Two strictly correlated electrons in a dome-shaped dot with a Gaussian core

In the continuous plane, two electrons have a density ρ that is the sum of a part ∝ exp(−r²), holding 1, and a part ∝ (1 − r²/36) for r < 6, holding 1. Pairs at distance d repel with w = 1/d. V is the least mean repulsion of any plan, a joint distribution of the two positions with density ρ.

Bounds on the repulsion are rounded outwards (lower ones down, upper ones up). Gaps come from the printed numbers.

The distance is at most r₁ + r₂, with equality on opposite sides of the centre. Its mean is therefore at most ∫rρ ≈ 1·0.8862 + 1·3.2 ≈ 4.086, and as w is falling and convex, V ≥ w(∫rρ) ≥ 0.244. Placing the second electron at −r₁ gives V ≤ ∫ρ/(4r) ≤ 0.555. Convexity also makes it best to match small radii with large ones, since swapping partners brings two distances closer together whenever one pair has both larger radii. With N(r) the mean number within r, the optimal plan has N(r₁) = t and N(r₂) = 2 − t, for t uniform in (0, 1). The two radii meet at r = 1.47.

To bound its energy, cut t into K equal slices. Since w is convex, a pair's mean repulsion in a slice is at least w at its mean distance (Jensen), and at most the chord of w there, drawn across all distances that the positions' ranges allow (w at the least, if they are unbounded). For K = 5, with the chords from unrounded radii:
t | inner radius | outer radius | mean distance | repulsion ≥ | ≤
0 to 0.2 | 0 to 0.457 | 4.46 to ∞ | 0.2986 + 5.013 | 0.1882 | 0.2242
0.2 to 0.4 | 0.457 to 0.685 | 3.64 to 4.46 | 0.574 + 4.04 | 0.2167 | 0.2196
0.4 to 0.6 | 0.685 to 0.900 | 2.85 to 3.64 | 0.7918 + 3.246 | 0.2476 | 0.2516
0.6 to 0.8 | 0.900 to 1.14 | 2.03 to 2.85 | 1.0175 + 2.4375 | 0.2894 | 0.2964
0.8 to 1 | 1.14 to 1.47 | 1.47 to 2.03 | 1.294 + 1.719 | 0.3318 | 0.3390

Averaging over the slices, with the last upper bound standing for V in gap/V:
K | V ≥ | V ≤ | gap/V | time
1 | 0.244 | 0.682 | 172% | <0.01 s
2 | 0.252 | 0.324 | 28% | <0.01 s
5 | 0.25474 | 0.26616 | 4.5% | <0.01 s
20 | 0.25517 | 0.25613 | 0.38% | 0.03 s
100 | 0.255202 | 0.255266 | 0.025% | 0.1 s
500 | 0.2552036 | 0.2552086 | 0.0020% | 0.6 s

The dual certificate is the Kantorovich potential u, with u′(r) = w′(r + f), where f is the partner's radius, and u(∞) = 0. Then u(r₁) + u(r₂) − w(d) is greatest on the plan, where it equals 0.533, so V = ∫ρu − 0.533. Uncertified values:
r | N(r) | f | w(r + f) | u(r) | u(f)
0.098 | 0.010 | 5.69 | 0.173 | 0.530 | 0.176
0.22 | 0.050 | 5.287 | 0.182 | 0.526 | 0.188
0.39 | 0.150 | 4.699 | 0.197 | 0.520 | 0.209
0.58 | 0.304 | 4.02 | 0.217 | 0.512 | 0.238
0.74 | 0.452 | 3.435 | 0.240 | 0.504 | 0.269
0.9 | 0.600 | 2.85 | 0.267 | 0.493 | 0.306
1.1 | 0.768 | 2.16 | 0.307 | 0.477 | 0.363
1.3 | 0.907 | 1.684 | 0.335 | 0.456 | 0.412
1.6 | 1.060 | 1.36 | 0.338 | 0.421 | 0.450
2.4 | 1.291 | 1.03 | 0.292 | 0.341 | 0.483
3.6 | 1.590 | 0.695 | 0.233 | 0.259 | 0.506
4.7 | 1.851 | 0.390 | 0.196 | 0.209 | 0.520